Bounds on the magnetization curve of the spin-1/2 Heisenberg antiferromagnet on the stacked martini lattice, J = (2/3, 1/2, 1, 1)

Spins 1/2 sit on the infinite stacked martini lattice (identical layers directly above each other). Its 3D cell has four sites (A1 to A3, B), and B(0,−1,0) is B shifted by (0,−1,0) cells. Each cell's ten bonds form four symmetry classes:
class 1, J₁ = 2/3: A1–A2, A1–A3, A2–A3 (in a layer, making triangles)
class 2, J₂ = 1/2: A1–B(0,−1,0), A2–B(−1,0,0), A3–B (in a layer, making three-arm stars)
class 3, J₃ = 1: A1–A1(0,0,1), A2–A2(0,0,1), A3–A3(0,0,1) (between layers, making chains)
class 4, J₄ = 1: B–B(0,0,1) (between layers, making chains)
H = Σ J Sᵢ·Sⱼ − h Σ Sᶻᵢ counts each bond once, with ħ = 1. Bound the ground-state energy per site e at every h ≥ 0, and the field h* at which all spins become polarized.

Decimal bounds and ranges are rounded outwards (lower ends down, upper ends up). Gaps and the trial energy's size come from the rounded bounds.

Let c₁, c₂, c₃, c₄ be the mean of ⟨S·S⟩ over each class, and m that of ⟨Sᶻ⟩, which by site letter is m = (3/4)m(A) + (1/4)m(B). Then e = (1/2)c₁ + (3/8)c₂ + (3/4)c₃ + (1/4)c₄ − hm. A piece with total spin T has Tᶻ ≤ T, so any rising line under its levels, plotted against T, is an operator inequality in Tᶻ. Averaged over the piece's symmetry copies, it holds for these means in any state. S₁, S₂, … are a piece's spins as listed, and a sum of spins shares its letter with its quantum number.

The bond A1–A2 has levels −3/4, 1/4 at T = 0, 1, so c₁ ≥ max[−3/4, 2m(A) − 3/4].
The bond A1–B(0,−1,0) likewise gives c₂ ≥ max[−3/4, m(A) + m(B) − 3/4].
The bond A1–A1(0,0,1) likewise gives c₃ ≥ max[−3/4, 2m(A) − 3/4].
The bond B–B(0,0,1) likewise gives c₄ ≥ max[−3/4, 2m(B) − 3/4].
(a) On the three-arm star {A1, A1(0,0,1), A1(0,0,−1), B(0,−1,0)}, K = S₂+S₃+S₄ and T = S₁+K give S₁·K = (1/2)T(T+1) − (1/2)K(K+1) − 3/8. Its lowest level for each T is −3/4, −5/4, 3/4 at T = 0, 1, 2, and Tᶻ averages to 3m(A) + m(B). So
  c₂ + 2c₃ ≥ max[−5/4, 6m(A) + 2m(B) − 13/4].
(b) On the triangle {A1, A2, A3}, T = S₁+S₂+S₃ gives S₁·S₂ + S₁·S₃ + S₂·S₃ = (1/2)T(T+1) − 9/8. Its lowest level for each T is −3/4, 3/4 at T = 1/2, 3/2, and Tᶻ averages to 3m(A). So
  3c₁ ≥ max[−3/4, (9/2)m(A) − 3/2].
(c) On the square {A1, B(0,−1,1), A1(0,0,1), B(0,−1,0)} (opposite corners first), K = S₁+S₂, L = S₃+S₄ and T = K+L give K·L = (1/2)T(T+1) − (1/2)L(L+1) − (1/2)K(K+1). Its lowest level for each T is −2, −1, 1 at T = 0, 1, 2, and Tᶻ averages to 2m(A) + 2m(B). So
  2c₂ + c₃ + c₄ ≥ max[−2, 2m(A) + 2m(B) − 2, 4m(A) + 4m(B) − 3].

Minimizing e under these, with c₁ ≤ 1/4, c₂ ≤ 1/4, c₃ ≤ 1/4, c₄ ≤ 1/4, |m(A)| ≤ 1/2 and |m(B)| ≤ 1/2, gives a broken line:
h | optimal c₁, c₂, c₃, c₄ | optimal m(A), m(B) | e ≥
0 to 2 | −1/4, −1/4, −1/2, −3/4 | 1/8, 0 | −25/32 − (3/32)h
2 to 7/2 | −1/4, −1/4, −5/12, −1/12 | 1/6, 1/3 | −53/96 − (5/24)h
above 7/2 | 1/4, 1/4, 1/4, 1/4 | 1/2, 1/2 | 15/32 − (1/2)h
As e is concave in h, and its slope is at least −1/2, only the corners need proof, each by a positive combination of the inequalities:
  h = 0: e = (1/4)c₄ + (3/8)(c₂ + 2c₃) + (1/2)c₁ ≥ −3/16 − 15/32 − 1/8 = −25/32
  h = 2: e = (9/16)(c₃ − 2m(A)) + (1/16)(c₄ − 2m(B)) + (1/2)c₁ + (3/16)(2c₂ + c₃ + c₄ − 2m(A) − 2m(B)) ≥ −27/64 − 3/64 − 1/8 − 3/8 = −31/32
  h = 7/2: e = (3/8)(c₂ − m(A) − m(B)) + (3/4)(c₃ − 2m(A)) + (1/4)(c₄ − 2m(B)) + (1/4)(2c₁ − 3m(A)) ≥ −9/32 − 9/16 − 3/16 − 1/4 = −41/32

Trial states give upper bounds. In the cone state the spins have azimuth 0° at A1, 120° at A2, 240° at A3, 60° at B, advancing by 120°, 240° and 180° per cell along the axes, and one polar angle θ. So e ≤ −(13/32) sin²θ + (15/32) cos²θ − (1/2)h cos θ, which is least at cos θ = (2/7)h, up to 1.
State 1 has all spins up: c₁ = 1/4, c₂ = 1/4, c₃ = 1/4, c₄ = 1/4 and m = 1/2, so e ≤ 15/32 − (1/2)h.

The pieces are added one at a time below. Gaps are relative to 0.406, the size of the trial energy at h = 0. The last column is what the inequalities allow once e is at most the trial energy, before that is rounded.
h | e ≥ from bonds | with (a) | with (b) | with (c) | e ≤ | gap | m over its saturated value
0 | −1.407 | −1.032 | −0.782 | −0.782 | −0.406 (cone) | 93% | ≤ 0.50
0.5 | −1.407 | −1.032 | −0.844 | −0.829 | −0.424 (cone) | 99.8% | ≤ 0.58
1 | −1.407 | −1.032 | −0.907 | −0.875 | −0.477 (cone) | 98% | ≤ 0.65
1.5 | −1.407 | −1.057 | −0.982 | −0.922 | −0.566 (cone) | 88% | ≤ 0.72
2 | −1.407 | −1.132 | −1.057 | −0.969 | −0.691 (cone) | 68% | ≤ 0.79
2.5 | −1.407 | −1.207 | −1.132 | −1.073 | −0.852 (cone) | 54% | 0.05 to 0.86
3 | −1.407 | −1.282 | −1.207 | −1.178 | −1.049 (cone) | 32% | 0.17 to 0.93

Above h = 7/2 the lower bound equals the polarized state's energy, so h* ≤ 7/2 = 3.5. The cone is lower than that state up to h = 7/2. So h* = 7/2 exactly.